A lower bound worked in full for H₂AlCH₂ with C–H1 at 2.2 Å, (3e, 3o)

The model geometry is C2v, with these bond lengths in Å: Al–C 1.94; C–H1, C–H2 1.09; Al–H3, Al–H4 1.59. Angles: H1–C–Al 124°, H3–Al–C 121°. Dihedral: H1–C–Al–H3 −90°. From there C–H1 is set to 2.2 Å, the pieces moving rigidly. H is the Coulomb Hamiltonian of 3 electrons in the 3 natural orbitals of a ²A″ CASSCF/cc-pVDZ solution, with 10 inner orbitals (8 a′, 2 a″) kept full.

Orbitals (Cs labels; main atomic weights):
1 (a′): σ(C–H1); H1 1s 51%, C 2p 41%
2 (a″): C 2p
3 (a′): σ*(C–H1); H1 1s 49%, C 2p 40%

With E_pq = Σ_σ a†_pσ a_qσ, and leaving out the constant energy of the nuclei and inner orbitals, H = Σ h_pq E_pq + ½ Σ (pq|rs)(E_pq E_rs − δ_qr E_ps). The integrals below, rounded to whole millihartrees (mEh), define this finite model, whose lower bounds say nothing about the continuum. Those not related to them by permutation symmetry are zero.
h₁₁ = −1126, h₂₂ = −1055, h₃₃ = −996, h₁₃ = −94
(11|11) = 430, (22|22) = 525, (33|33) = 455, (11|22) = 341, (11|33) = 434, (22|33) = 362
(12|12) = 16, (13|13) = 171, (23|23) = 19
(11|13) = −23, (12|23) = 17, (13|22) = 130, (13|33) = −17

Enclose its lowest doublet energy E by a trial state and a certificate short enough to check.

Energy bounds are rounded outwards (lower ones down, upper ones up), and floors on eigenvalues and the certificate's constant are rounded down. Gaps come from the printed energies.

The determinant Φ with occupations |210⟩ has E₀ = 2h₁₁ + h₂₂ + (11|11) + 2(11|22) − (12|12) = −2211. These orthogonal functions have its spin:
E₃₁²Φ/2, with coupling to Φ (13|13) = 171, lies −2h₁₁ + 2h₃₃ − (11|11) + (33|33) − 2(11|22) + 2(22|33) + (12|12) − (23|23) = 324 above it
E₂₁E₃₂Φ, with squared norm 2 and coupling to Φ −h₁₃ − (11|13) + 2(12|23) − (13|22) = 21
On Φ and these, H − E₀ has the lower triangle [0; 171, 324; 21, −36, 184]. The coefficients 1, −0.44, −0.11 give E ≤ −2211 − 93.632/1.2178 ≤ −2287.88. Full CI, which is numerically exact, gives E ≤ −2292.157, so the correlation energy E₀ − E is 81.157 mEh.

On 3 electrons, H is a sum over pairs of K = (h + h′)/2 + v, where h and h′ act on the pair's two electrons and v is their repulsion. A doublet has on average 1.5 singlet and 1.5 triplet pairs. Each costs at least K's lowest eigenvalue for its spin (the D condition). The normalized pair 11 has 2×(−1126)/2 + 430 = −696.0, and 12 has (−1126 − 1055)/2 + 341 ± 16. Here are K's blocks, as rounded lower triangles, each with a floor on its eigenvalues that was proved by exact elimination.
Singlet 11, 13, 22, 33: [−696.0; −99.0, −456.0; 16.0, 24.0, −530.0; 171.0, −90.5, 19.0, −541.0] ≥ −810.2
Singlet 12, 23: [−733.5; 100.0, −644.5] ≥ −798.5
Triplet 12, 23: [−765.5; −66.0, −682.5] ≥ −802.0
Triplet 13: −798.0
So E ≥ −1.5×810.2 − 1.5×802.0 = −2418.3, a gap of 155% of the correlation energy.

Holes give the Q condition. The full shell has the Fock elements F₁₁ = −1126 + 430 + 2×341 − 16 + 2×434 − 171 = 667, F₂₂ = −1055 + 525 + 2×341 − 16 + 2×362 − 19 = 841, F₃₃ = −996 + 455 + 2×434 − 171 + 2×362 − 19 = 861 and F₁₃ = 109, and the energy tr(h + F) = −808. Its 3 holes have −F for h and the same repulsion, and form 1.5 singlet and 1.5 triplet pairs.
Singlet 11, 13, 22, 33: [−237.0; −109.6, −159.0; 16.0, 24.0, −316.0; 171.0, −101.1, 19.0, −406.0] ≥ −515.5
Singlet 12, 23: [−397.0; 92.5, −470.0] ≥ −533.0
Triplet 12, 23: [−429.0; −58.5, −508.0] ≥ −539.1
Triplet 13: −501.0
So E ≥ −808 − 1.5×533.0 − 1.5×539.1 ≥ −2416.2, a gap of 153%.

Subtracting squares first does better. Let γ_pq = ⟨E_pq⟩ and Γ_pq,rs = Σ_στ ⟨a†_pσ a†_qτ a_sτ a_rσ⟩ = Γ_qp,sr = Γ_rs,pq in a real state, so that ⟨H⟩ = Σ h_pq γ_pq + ½ Σ (pr|qs) Γ_pq,rs. ‖B‖² is ⟨B†B⟩ summed over any spin components, and P†_pq = a†_p↑a†_q↓ + a†_q↑a†_p↓ (one term if p = q).
s₁ = ‖P†₁₁ − 0.72P†₁₃ + 0.45P†₃₃‖² = 2.2393 − 1.5184γ₁₁ − 0.7209γ₃₃ + 2.088γ₁₃ + 0.5Γ₁₁,₁₁ + 0.5184Γ₁₃,₁₃ + 0.5184Γ₁₃,₃₁ + 0.10125Γ₃₃,₃₃ − 1.44Γ₁₁,₁₃ + 0.45Γ₁₁,₃₃ − 0.648Γ₁₃,₃₃
s₂ = ‖E₁₂ + 0.45E₃₂ + 0.1E₂₁‖² = 0.01γ₁₁ + 1.2025γ₂₂ + 1.01Γ₁₂,₂₁ + 0.2025Γ₂₃,₃₂ + 0.2Γ₁₁,₂₂ + 0.9Γ₁₂,₂₃ + 0.09Γ₁₃,₂₂
s₃ = ‖P†₁₃ + 0.6P†₁₁ + 0.28P†₃₃‖² = 2.4384 − 1.36γ₁₁ − 1.0784γ₃₃ − 1.76γ₁₃ + 0.18Γ₁₁,₁₁ + Γ₁₃,₁₃ + Γ₁₃,₃₁ + 0.0392Γ₃₃,₃₃ + 1.2Γ₁₁,₁₃ + 0.168Γ₁₁,₃₃ + 0.56Γ₁₃,₃₃

In ⟨H⟩ − 166.2s₁ − 15.3s₂ − 31.5s₃, these coefficients change:
constant: −2.2393×166.2 − 2.4384×31.5 ≥ −448.99
γ₁₁: −1126 + 1.5184×166.2 − 0.01×15.3 + 1.36×31.5 ≈ −830.95
γ₂₂: −1055 − 1.2025×15.3 ≈ −1073.4
γ₃₃: −996 + 0.7209×166.2 + 1.0784×31.5 ≈ −842.22
γ₁₃: −188 − 2.088×166.2 + 1.76×31.5 ≈ −479.59
Γ₁₁,₁₁: 215 − 0.5×166.2 − 0.18×31.5 = 126.23
Γ₁₂,₂₁: 16 − 1.01×15.3 ≈ 0.55
Γ₁₃,₁₃: 434 − 0.5184×166.2 − 31.5 ≈ 316.34
Γ₁₃,₃₁: 171 − 0.5184×166.2 − 31.5 ≈ 53.34
Γ₂₃,₃₂: 19 − 0.2025×15.3 ≈ 15.9
Γ₃₃,₃₃: 227.5 − 0.10125×166.2 − 0.0392×31.5 ≈ 209.44
Γ₁₁,₁₃: −46 + 1.44×166.2 − 1.2×31.5 ≈ 155.53
Γ₁₁,₂₂: 16 − 0.2×15.3 = 12.94
Γ₁₁,₃₃: 171 − 0.45×166.2 − 0.168×31.5 ≈ 90.92
Γ₁₂,₂₃: 34 − 0.9×15.3 = 20.23
Γ₁₃,₂₂: 34 − 0.09×15.3 ≈ 32.62
Γ₁₃,₃₃: −34 + 0.648×166.2 − 0.56×31.5 ≈ 56.06
Sharing each, unrounded, among its equal moments gives new integrals, and a new K.
Singlet 11, 13, 22, 33: [−578.49; −59.58, −466.90; 12.94, 23.07, −548.40; 90.92, −129.92, 19.00, −423.34] ≥ −620.70
Singlet 12, 23: [−610.63; 20.22, −579.91] ≥ −620.67
Triplet 12, 23: [−611.72; 0.01, −611.71] ≥ −611.73
Triplet 13: at least −573.59
So E ≥ −448.99 − 1.5×620.70 − 1.5×611.73 ≥ −2297.64, a gap of 6.8%, and with the short trial state −2297.64 ≤ E ≤ −2287.88.

What each square buys, with the weights optimized afresh each time:
square | E ≥ with those up to it | E ≥ with all but it
s₁ | −2323.2 | −2418.3
s₂ | −2302.1 | −2307.0
s₃ | −2297.6 | −2302.1

A semidefinite program over all squares of aa, a†a† and a†a (DQG) certifies −2295.91 (a gap of 4.6%, in 0.01 s). Adding T1 and T2′, the sums of two squares of cubic operators whose three-electron terms cancel, gives −2292.158 (exact but for rounding).